Effective mass along ∇x from the ground state's density, in a square lattice with plane group p4gm

In the infinite continuum, H = −∇² + (∇²√ρ)/√ρ has ground state √ρ, where

ρ = 1 + 0.15 C₁ + 0.3 C₂ + 0.15 C₃
C₁ = cos 2x + cos 2y
C₂ = sin 2x sin y − sin x sin 2y
C₃ = cos 2x cos 2y

For small k along ∇x the lowest band is φ|k|². Bound φ = m/m*, which is also a mean-field condensate's superfluid fraction at this density.

Bounds are rounded outwards (lower ones down, upper ones up). Percentages come from the printed numbers.

For periodic u, the state √ρ exp(iκ(x + u)) has energy κ²J, where J = ⟨ρ|∇(x + u)|²⟩ is a mean over the cell. The best u is exact to order κ², so φ = min J. Subdividing the cell proves 0.43 ≤ ρ ≤ 1.46, so φ ≥ 0.43. By Cauchy–Schwarz, any conserved current also gives a lower bound. A uniform one gives φ ≥ 1/⟨1/ρ⟩ ≥ 0.91, and straight streamlines (Leggett) the mean of each line's harmonic mean, φ ≥ 0.92. At fixed x, ρ averages to 1 + 0.15 cos 2x, so the best u(x) gives the harmonic mean of that, φ ≤ 0.989.

Any u has a residual r = ∇·ρ∇(x + u), and correcting it would lower J by exactly ⟨r (−∇·ρ∇)⁻¹ r⟩. Replacing ρ there by its extremes puts the minimum between J − R/0.43 and J − R/1.46, where R = ⟨r (−∇²)⁻¹ r⟩. These 20 waves are needed, with −∇²f = tf:

wave | t | mean square
f₁ = sin 2x | 4 | 1/2
f₂ = cos 2x sin y | 5 | 1/4
f₃ = cos x sin 2y | 5 | 1/4
f₄ = sin 2x cos 2y | 8 | 1/4
f₅ = sin y | 1 | 1/2
f₆ = sin x cos y | 2 | 1/4
f₇ = sin 3y | 9 | 1/2
f₈ = sin 3x cos y | 10 | 1/4
f₉ = sin x cos 3y | 10 | 1/4
f₁₀ = cos 3x sin 2y | 13 | 1/4
f₁₁ = cos 2x sin 3y | 13 | 1/4
f₁₂ = sin 4x | 16 | 1/2
f₁₃ = cos 4x sin y | 17 | 1/4
f₁₄ = cos x sin 4y | 17 | 1/4
f₁₅ = sin 3x cos 3y | 18 | 1/4
f₁₆ = sin 4x cos 2y | 20 | 1/4
f₁₇ = sin 2x cos 4y | 20 | 1/4
f₁₈ = cos 4x sin 3y | 25 | 1/4
f₁₉ = cos 3x sin 4y | 25 | 1/4
f₂₀ = sin 4x cos 4y | 32 | 1/4

∇x·∇C₁ = −2 f₁, ∇x·∇C₂ = 2 f₂ − f₃ and ∇x·∇C₃ = −2 f₄. So u = 0 has r = −0.3 f₁ + 0.6 f₂ − 0.3 f₃ − 0.3 f₄ and R = 0.3²×(1/2)/4 + 0.6²×(1/4)/5 + 0.3²×(1/4)/5 + 0.3²×(1/4)/8 ≈ 0.03656, giving 0.914 ≤ φ ≤ 0.975, which gains nothing from below. Next vary u in f₁, f₂, f₃ and f₄.

−∇·(C₁∇f₁) = 4 f₄ + 4 f₁₂
−∇·(C₂∇f₁) = −f₃ + 3 f₁₀ − 4 f₁₃
−∇·(C₃∇f₁) = 4 f₁₆
−∇·(C₁∇f₂) = −(3/2) f₂ + (1/2) f₅ + (7/2) f₁₁ + (9/2) f₁₃
−∇·(C₂∇f₂) = (1/4) f₆ − (5/4) f₈ − (5/4) f₉ + 2 f₁₂ + (9/4) f₁₅ − (5/2) f₁₆
−∇·(C₃∇f₂) = (1/4) f₅ + (3/4) f₇ − (7/4) f₁₃ + (11/4) f₁₈
−∇·(C₁∇f₃) = (3/2) f₃ + (7/2) f₁₀ + (9/2) f₁₄
−∇·(C₂∇f₃) = −(1/2) f₁ + (1/4) f₆ + (5/4) f₈ − (5/4) f₉ − (9/4) f₁₅ + (5/2) f₁₇
−∇·(C₃∇f₃) = (7/4) f₁₄ + (11/4) f₁₉
−∇·(C₁∇f₄) = 2 f₁ + 6 f₁₆ + 6 f₁₇
−∇·(C₂∇f₄) = −(1/2) f₅ + (3/2) f₇ + (5/2) f₁₃ − (5/2) f₁₄ − (7/2) f₁₈ + (7/2) f₁₉
−∇·(C₃∇f₄) = 2 f₁₂ + 4 f₂₀

With coefficients c₁, c₂, c₃ and c₄, J = 1 + 0.3 c₁ − 0.3 c₂ + 0.15 c₃ + 0.15 c₄ + 2 c₁² − 0.15 c₁c₃ + 0.3 c₁c₄ + 1.19375 c₂² + 1.30625 c₃² + 2 c₄². Near its minimum, u = −0.07 f₁ + 0.13 f₂ − 0.06 f₃ − 0.03 f₄ has J ≈ 0.96298 and
r = −0.02 f₁ − 0.02075 f₂ − 0.0075 f₃ − 0.018 f₄ − 0.019125 f₅ − 0.00525 f₆ − 0.001125 f₇ + 0.07125 f₈ + 0.02625 f₉ + 0.0945 f₁₀ − 0.06825 f₁₁ − 0.027 f₁₂ − 0.115125 f₁₃ + 0.03375 f₁₄ − 0.12825 f₁₅ + 0.1665 f₁₆ + 0.072 f₁₇ − 0.085125 f₁₈ + 0.05625 f₁₉ + 0.018 f₂₀.
Then R ≈ 0.00166 (its largest parts being 21% from f₁₆, 14% from f₁₅ and 12% from f₁₃), so 0.9591 ≤ φ ≤ 0.9619. The best u has the symmetry of ∇x·∇ρ, and all such waves up to a cutoff give:

symmetrized waves in u | J ≤ | φ ≥ | φ ≤ | width/(1 − φ) | time
6 with t ≤ 8 | 0.9628 | 0.9594 | 0.9618 | 6.2% | 1 ms
14 with t ≤ 17 | 0.9621 | 0.9599 | 0.9615 | 4.1% | 1 ms
32 with t ≤ 40 | 0.961093 | 0.960977 | 0.961059 | 0.21% | 0.9 ms
71 with t ≤ 89 | 0.96103487 | 0.96103425 | 0.96103469 | 0.0011% | 1 ms

So 1.04054516 ≤ m*/m ≤ 1.04054565. Second order in ρ − 1 gives 1 − 0.03656, which is provably too high, by about 6.2% of 1 − φ.

Changing the modulation gives:

ρ | second order | certified φ
1 + 0.075 C₁ + 0.15 C₂ + 0.075 C₃ | 0.9909 | [0.9906, 0.9907]
1 − 0.075 C₁ − 0.15 C₂ − 0.075 C₃ | 0.9909 | [0.9908, 0.9909]
1 + 0.3 C₂ + 0.15 C₃ | 0.9747 | [0.9737, 0.9738]
1 + 0.15 C₁ + 0.15 C₃ | 0.9859 | [0.9865, 0.9866]
1 + 0.15 C₁ + 0.3 C₂ | 0.9663 | [0.9631, 0.9632]